An entropy bound for a polygonal well

(a) A particle in the plane has H = −∇² + N² (ħ²/2m = 1), where N = max[−2x, −x − 3y, x + y, 3y − x]. Enclose its lowest energy E₀.
(b) As in (a), with N = max[−2x, −x − 3y, 4x + y, 3y − x].
(c) As in (a), with N = max[−2x, −x − 3y, 6x + y, 3y − x].

Bounds are rounded outwards (lower ones down, upper ones up). Percentage gaps come from the rounded numbers as printed.

(a) Cut the polygon N ≤ 1 into triangles from the origin. The polygon's sides are
  −2x = 1 from (−1/2, 1/6) to (−1/2, −1/6): area 1/12, |∇N|² = 4
  −x − 3y = 1 from (−1/2, −1/6) to (2, −1): area 5/12, |∇N|² = 10
  x + y = 1 from (2, −1) to (1/2, 1/2): area 3/4, |∇N|² = 2
  3y − x = 1 from (1/2, 1/2) to (−1/2, 1/6): area 1/6, |∇N|² = 10
So its area is A = 1/12 + 5/12 + 3/4 + 1/6 = 17/12, and |∇N|² has the mean μ = (1/3 + 25/6 + 3/2 + 5/3)/(17/12) = 92/17.

The logarithmic Sobolev inequality and Gibbs's principle give βE₀ ≥ 2 + ln(πβ/Z) for every β > 0, where Z = ∫exp(−βN²) = A/β. The best β makes the right side 2. The logarithmic Sobolev bound is E₀ ≥ 2√(π/A) = 2√(12π/17) = 4√51·√π/17 > 2.97.

The state exp(−aN²/2) has the energy μa + 1/a. The best width of the trial state gives E₀ ≤ 2√μ = 2√(92/17) = 4√391/17 < 4.66.

So 2.97 ≤ E₀ ≤ 4.66, a gap of 36% of the upper bound. A grid gives about 3.52 (uncertified).

(b) The polygon's sides are
  −2x = 1 from (−1/2, 1/6) to (−1/2, −1/6): area 1/12, |∇N|² = 4
  −x − 3y = 1 from (−1/2, −1/6) to (4/11, −5/11): area 19/132, |∇N|² = 10
  4x + y = 1 from (4/11, −5/11) to (2/13, 5/13): area 15/143, |∇N|² = 17
  3y − x = 1 from (2/13, 5/13) to (−1/2, 1/6): area 17/156, |∇N|² = 10
So its area is A = 1/12 + 19/132 + 15/143 + 17/156 = 757/1716, and |∇N|² has the mean μ = (1/3 + 95/66 + 255/143 + 85/78)/(757/1716) = 7972/757.

The logarithmic Sobolev bound is E₀ ≥ 2√(π/A) = 2√(1716π/757) = 4√324753·√π/757 > 5.33.

The best width of the trial state gives E₀ ≤ 2√μ = 2√(7972/757) = 4√1508701/757 < 6.50.

So 5.33 ≤ E₀ ≤ 6.50, a gap of 18% of the upper bound. A grid gives about 5.58 (uncertified).

(c) The polygon's sides are
  −2x = 1 from (−1/2, 1/6) to (−1/2, −1/6): area 1/12, |∇N|² = 4
  −x − 3y = 1 from (−1/2, −1/6) to (4/17, −7/17): area 25/204, |∇N|² = 10
  6x + y = 1 from (4/17, −7/17) to (2/19, 7/19): area 21/323, |∇N|² = 37
  3y − x = 1 from (2/19, 7/19) to (−1/2, 1/6): area 23/228, |∇N|² = 10
So its area is A = 1/12 + 25/204 + 21/323 + 23/228 = 1441/3876, and |∇N|² has the mean μ = (1/3 + 125/102 + 777/323 + 115/114)/(1441/3876) = 19276/1441.

The logarithmic Sobolev bound is E₀ ≥ 2√(π/A) = 2√(3876π/1441) > 5.81.

The best width of the trial state gives E₀ ≤ 2√μ = 2√(19276/1441) = 4√6944179/1441 < 7.32.

So 5.81 ≤ E₀ ≤ 7.32, a gap of 21% of the upper bound. A grid gives about 6.10 (uncertified).